²⁰⁰Pb in the i13/2–p3/2–f5/2–p1/2 shell model with pairing and quadrupole forces, spin 0

²⁰⁰Pb is modelled as 18 neutrons outside an inert ¹⁸²Pb core, in the finite basis of the orbits 0i13/2, 2p3/2, 1f5/2 and 2p1/2 at ε = 0, 0.7, 1 and 1.6 MeV. They interact only through pairing of time-reversed states, with G = 0.12 MeV (so that a J = 0 pair in one orbit gains (j + ½)G), and the force −0.006 MeV·(r₁r₂/b²)² P₂(cos θ₁₂) between distinct nucleons, for oscillator orbitals of length b. Bound E, the lowest of the 706 levels with spin I = 0 and either parity.

Bounds are rounded outwards (lower ones down, upper ones up). Gaps come from the printed numbers.

Some diagonal elements of the interaction V, in MeV:
i13/2–i13/2, J = 0, 2, 4, 6, 8, 10, 12: −0.92, −0.07, −0.04, 0.002, 0.03, 0.04, −0.004
i13/2–p3/2, J = 5…8: −0.04, 0.02, 0.03, −0.02
i13/2–f5/2, J = 4…9: −0.05, −0.01, 0.02, 0.04, 0.02, −0.03
p3/2–p3/2, J = 0, 2: −0.29, 0.03
p3/2–f5/2, J = 1…4: −0.04, −0.002, 0.04, −0.01
f5/2–f5/2, J = 0, 2, 4: −0.42, −0.01, 0.03
Between J = 0 pairs in i13/2, p3/2, f5/2, p1/2, V ≈ [−0.92, −0.45, −0.55, −0.32; −0.45, −0.29, −0.31, −0.24; −0.55, −0.31, −0.42, −0.28; −0.32, −0.24, −0.28, −0.12].

Average over all determinants of (i13/2)¹⁴ (p3/2)⁴. Pair counts times means of the unrounded V are 91·(−0.00284) for i13/2–i13/2 and 6·(−0.02310) for p3/2–p3/2, with a mean of 0 for the other 56 pairs. With Σε = 2.8, this centroid, taken without regard to spin, is 2.40.

H is the sum over 153 pairs of V + (ε₁ + ε₂)/17, whose lowest eigenvalues are at least −1.614 (J = 0⁺), −0.069 (J = 2⁺), −0.050 (J = 0⁺), −0.037 (J = 4⁺), −0.005 (J = 5⁻) and −0.005 (J = 12⁺). So E ≥ 153·(−1.614) ≥ −246.95. By Yang's bound one pair state holds at most 18·10/(2·26) = 45/13 pairs, so filling the multiplets gives E ≥ (45/13)·(−1.614) + (225/13)·(−0.069) + (45/13)·(−0.050) + (405/13)·(−0.037) + (495/13)·(−0.005) + (774/13)·(−0.005) ≥ −8.60.

Minimizing ⟨H⟩ over two-body density matrices that obey necessary conditions gives a lower bound. Coupled to good angular momentum, the matrix has 67 entries, with ⟨I²⟩ = 0. D, Q and G require ⟨O†O⟩ ≥ 0 for O = aa, a†a† and a†a, and T1 and T2 require ⟨O†O + OO†⟩ ≥ 0 for a†a†a† and a†a†a, in blocks labelled by the rank and parity of O. Where a row's optimum clearly violates a block not yet imposed, one is named.
conditions | blocks, largest size | E ≥ | gap | violated eigenvalue | time
D | 15, 6 | −151.587 | 11323% | G(1⁺): −17 | 40 ms
DQ | 30, 6 | −24.636 | 1906% | G(1⁺): −3.5 | 70 ms
DG | 35, 9 | 0.613 | 33% | Q(0⁺): −0.38 | 0.2 s
DQG | 50, 9 | 0.891 | 12% | T2(7/2⁻): −0.15 | 0.2 s
+T1 | 80, 16 | 0.920 | 9.8% | T2(3/2⁻): −0.056 | 0.4 s
+T2 | 115, 50 | 1.029 | 1.7% | – | 2 s
From above, seniority 0 (20 states, 10 ms) gives 1.068 and diagonalization in the better parity sector (40,757 states, 8 s) gives 1.052. So 1.029 ≤ E ≤ 1.052 MeV, with the lower bound from the +T2 row, whose own certificate isn't printed. Gaps to that upper bound are shares of 1.348 MeV, the trial state's gain below the centroid.

In the trial state, the DQG certificate's squares make up its gap of 0.161 MeV (Q 47%, G 31%, D 22%). Of its 20 G blocks, these matter most. Listed, from unrounded values, are the lowest eigenvalue at the DQ optimum, the MeV lost if the block is dropped, its squares' value in the trial state, and the main transitions in its leading square (where that is well determined).
block | eigenvalue | loss | value | transitions
(1⁺) | −3.51 | 0.56 | 0.01 | –
(3⁺) | −2.83 | 0.19 | 0.004 | 99% i13/2→i13/2
(2⁺) | −2.90 | 0.012 | 0.02 | 55% p1/2→f5/2, 26% p1/2→p3/2, 10% f5/2→p1/2

The orbits' occupations (uncertified), and the number of pairs in the fullest J = 0 state:
optimum | i13/2 | p3/2 | f5/2 | p1/2 | pairs
DQ | 11.20 | 2.34 | 3.63 | 0.83 | 21.77
DQG | 12.73 | 2.47 | 2.51 | 0.29 | 2.59
+T1 | 12.71 | 2.56 | 2.45 | 0.29 | 2.59
+T2 | 12.83 | 2.60 | 2.32 | 0.25 | 2.50
seniority 0 | 12.85 | 2.59 | 2.32 | 0.25 | 2.50
diagonalization | 12.83 | 2.58 | 2.33 | 0.25 | 2.50

With ⟨H⟩ ≤ 1.06 added, the last rung proves that the lowest state has, on average, 12.46 to 13.17 nucleons in i13/2, 2.23 to 2.94 in p3/2, 1.89 to 2.76 in f5/2 and 0.11 to 0.43 in p1/2. So p3/2 holds at least 1.06 fewer than the 4 of simple filling.